Rydberg blockade on an 18-site patch of the triangular lattice, at detuning Δ = 1

18 atoms sit on a triangular grid of spacing 1:
   1   2   3   4
 5   6   7   8   9
  10  11  12  13
14  15  16  17  18
A radius of 1.3 blockades 38 pairs. No such pair may be doubly excited. In units of half the Rabi frequency, H = −Σ σˣᵢ − Δk on the allowed configurations, where k counts excited atoms and Δ = 1. Bound the lowest energy E₀.

Bounds, including those on Hψ/ψ, ⟨k⟩ and the cliques' levels, are rounded outwards (lower ones down, upper ones up). Widths come from the printed bounds.

Keeping the blockade only inside the cliques {1,5,6}, {2,3,7}, {4,8,9}, {10,14,15}, {11,12,16}, {13,17,18} enlarges the space, which can only lower the energy. Each clique is then a superatom whose drive grows as √size, with lowest level −(1 + √(1 + 4×3))/2 > −2.303, so E₀ ≥ −6×2.303 = −13.818.

Off-diagonal elements are ≤ 0, so E₀ ≥ min Hψ/ψ for any ψ > 0 (Barta). The N(k) configurations with k excitations leave at most F(k) atoms free to be excited. Take ψ = 0.77ᵏ. Then Hψ/ψ (last column) is lowest for an excited set that leaves the most free:
k | N | such a set | its free atoms | F | −k/0.77 − k − 0.77F ≥
0 | 1 | {} | {1…18} | 18 | −13.86
1 | 18 | {14} | {1…9,11,12,13,16,17,18} | 15 | −13.85
2 | 115 | {5,14} | {2,3,4,7,8,9,11,12,13,16,17,18} | 12 | −13.84
3 | 326 | {2,5,14} | {4,8,9,11,12,13,16,17,18} | 9 | −13.83
4 | 419 | {1,3,9,18} | {10,11,12,14,15,16} | 6 | −13.82
5 | 223 | {1,3,9,12,18} | {10,14,15} | 3 | −13.81
6 | 39 | {1,3,9,10,12,18} | {} | 0 | −13.8
So this ψ gives E₀ ≥ −13.86. From above, ψ = 0.8ᵏ weights the rows by N×0.64ᵏ ≈ 1, 11.5, 47.1, 85.5, 70.3, 23.9, 2.68. The unrounded weights give ⟨k⟩ ≥ 3.219, so E₀ ≤ −(1 + 2/0.8)⟨k⟩ ≤ −11.26.

Now let ψ be any function of k. Barta gives E₀ ≥ −13.82 if every ratio r(k) = ψ(k+1)/ψ(k) has F(k)r(k) ≤ 13.82 − k − k/r(k−1). Rounding each down:
  r(0) = 13.82/18 → 0.7677
  r(1) = (13.82 − 1 − 1/0.7677)/15 → 0.7678
  r(2) = (13.82 − 2 − 2/0.7678)/12 → 0.7679
  r(3) = (13.82 − 3 − 3/0.7679)/9 → 0.7681
  r(4) = (13.82 − 4 − 4/0.7681)/6 → 0.7687
  r(5) = (13.82 − 5 − 5/0.7687)/3 → 0.7718
and finally 13.82 − 6 − 6/0.7718 ≈ 0.046 ≥ 0. This is a tridiagonal eigenproblem with squared off-diagonals (k+1)F(k) = 18, 30, 36, 36, 30, 18. Rayleigh's upper bound replaces F(k) by its mean (k+1)N(k+1)/N(k), giving 18, 2²×115/18 ≈ 25.6, 3²×326/115 ≈ 25.5, 4²×419/326 ≈ 20.6, 5²×223/419 ≈ 13.3, 6²×39/223 ≈ 6.30.

Barta's and Rayleigh's bounds, each optimized separately, with parameters counted after symmetry and widths relative to the 5.8461 that driving provably gains below −6:
  ψ(k), from the two tridiagonal eigenvalues (6 parameters): [−13.8167, −11.3256], 43%
  a factor per excited atom (10 parameters): [−13.8167, −11.7440], 35%
  × a function of k (15 parameters): [−13.1769, −11.7564], 24%
  × a factor per free atom (24 parameters, 0.2 s): [−12.2690, −11.8341], 7.4%
  × pair factors at distance 2 in the blockade graph (46 parameters, 0.6 s): [−12.0931, −11.8388], 4.3%
  eigenvector (all 1141 configurations): [−11.8462, −11.8461]

Elsewhere ψ(k) gives [−3.88, −3.59] at Δ = −4, [−10.40, −8.55] at Δ = 0, [−18.01, −15.23] at Δ = 2 and [−120.90, −120.31] at Δ = 20. For large Δ the ends approach −6Δ − 18/Δ and −6Δ − 6.30/Δ.